Closed-form bounds for an open chain of 8 sites in the Hubbard model

The eight sites have one orbital each, and the seven bonds are 1–2–…–8. The Hamiltonian is H = −t Σ hᵢⱼ + U Σ nᵢ↑nᵢ↓, where hᵢⱼ = Σσ (c†ᵢσ cⱼσ + h.c.) hops along a bond. Here t = 1 and U = 4, so energies are in units of t.

We bracket E₀, the lowest energy of this finite lattice model with eight electrons, from the bond graph and its spectrum. Working figures are rounded, while bounds come from interval arithmetic.

Bounds are rounded outwards (lower ones down, upper ones up), and working figures to the nearest. Gaps and percentages come from the printed bounds, and a percentage after “at least” is rounded down.

The graph is bipartite, with the four sites 1, 3, 5 and 7 on one sublattice and four on the other, so by Lieb's theorem the ground state has spin 0. Its adjacency matrix A has no zero eigenvalues, and the eigenvalues are ±x, where y = x² solves y⁴ − 7y³ + 15y² − 10y + 1 = 0. So x = 1.8794, 1.5321, 1 and 0.3473. Dropping the repulsion gives E₀ ≥ −2Σx ≥ −9.518.

At half filling the repulsion equals 2Σ(nᵢ − 1)². Shared equally among each site's bonds, it leaves 7 dimers, whose lowest states are singlets at w/2 − √(w²/4 + 4), with w the mean of 4/degree over the two ends.

degrees | bonds | w | energy ≥
1 and 2 | 2 | 3 | −1.0000
2 and 2 | 5 | 2 | −1.2361

These add up to −8.1805. Give each site all of its repulsion and half of each hop. Its d neighbours act as one orbital with hopping √d/2, so that star's lowest energy is 1 − √(1 + d). With two of degree 1 and six of degree 2, E₀ ≥ −2×0.4143 − 6×0.7321 = −5.2212.

Langer and Mattis's bound splits H − 8 by spin, into two copies of Tσ + Σsᵢ(nᵢσ − ½), where Tσ is one spin's hopping and sᵢ = 2nᵢ,−σ − 1 = ±1 is conserved. With s the diagonal matrix of those signs, each is at least −½tr√(A² + 1 − (As + sA)). Changing sign on one sublattice reverses only the last term, so by concavity it can be dropped:
E₀ ≥ 8 − tr√(A² + 1) ≈ 8 − 2(2.1289 + 1.8296 + 1.4142 + 1.0586) = −4.8626, and the certified bound is E₀ ≥ −4.863.

For upper bounds, let the two spins fill the negative levels of −A with opposite staggered potentials ±Δ. At Δ = 1.6, with ω = √(x² + Δ²), each eigenvalue ±x contributes −x²/ω to the hopping energy and Δ/ω to the total staggered moment.

x | eigenvalues | ω | x²/ω | Δ/ω
1.8794 | 2 | 2.468 | 1.431 | 0.648
1.5321 | 2 | 2.215 | 1.060 | 0.722
1.0000 | 2 | 1.887 | 0.530 | 0.848
0.3473 | 2 | 1.637 | 0.074 | 0.977

The hopping energy is −6.190, and the moment per site is m = 0.7988. Each site's double occupancy is (1 − mᵢ²)/4, and uneven moments only lower the total, so this spin-density wave's repulsion is at most 8(1 − m²) ≈ 2.895, and E₀ ≤ −3.295. A self-consistent unrestricted determinant reaches −3.310, with |n↑ − n↓| = 0.88 (1, 8), 0.77 (3, 4, 5, 6) and 0.76 (2, 7) on the sites in brackets.

The free determinant Φ can also be mixed with Σ(nᵢ↑ − ½)(nᵢ↓ − ½)Φ. Φ's bond orders pᵢⱼ = (sign A)ᵢⱼ are 0.862 (1–2), 0.495 (2–3), 0.758 (3–4) and 0.529 (4–5) up to symmetry. Before rounding, they have Σp⁴ = 2.025 over all pairs and Σp³ = 2.543 over bonds. By Wick's theorem the new state has norm² v = (8 + 2×2.025)/16 = 0.753, and lies (9.518 + 2×2.543)/(4v) = 4.849 above Φ. This two-state mixture has about −1.518 + 2.4245 − √(2.4245² + 16v), and gives E₀ ≤ −3.327.

A product of singlets puts the two-electron ground state on 1–2, 3–4, 5–6 and 7–8 (2 − √8 = −0.8284 each). The other three bonds average to zero, so E₀ ≤ −3.313.

With the two-state mixture, −4.863 ≤ E₀ ≤ −3.327, a gap of 46% of that state's binding energy from separate sites. A Lanczos vector over 4900 determinants reaches −4.235, so at least 59% of that gap is on the upper side. Redoing the closed-form constructions at other U, with Δ retuned (to 0, the free determinant, for U ≤ 1), gives (with a dash where no state binds by more than 1):

U | E₀ ≥ | ≤ spin-density wave | ≤ two-state mixture | ≤ product of singlets | gap to the best of these
0.5 | −8.596 | −8.517 | −8.556 | −7.062 | 0.47%
1 | −7.814 | −7.517 | −7.668 | −6.246 | 1.9%
2 | −6.567 | −5.583 | −6.074 | −4.944 | 8.1%
8 | −3.060 | −1.723 | 1.553 | −1.888 | 62%
16 | −1.683 | −0.871 | 10.812 | −0.984 | –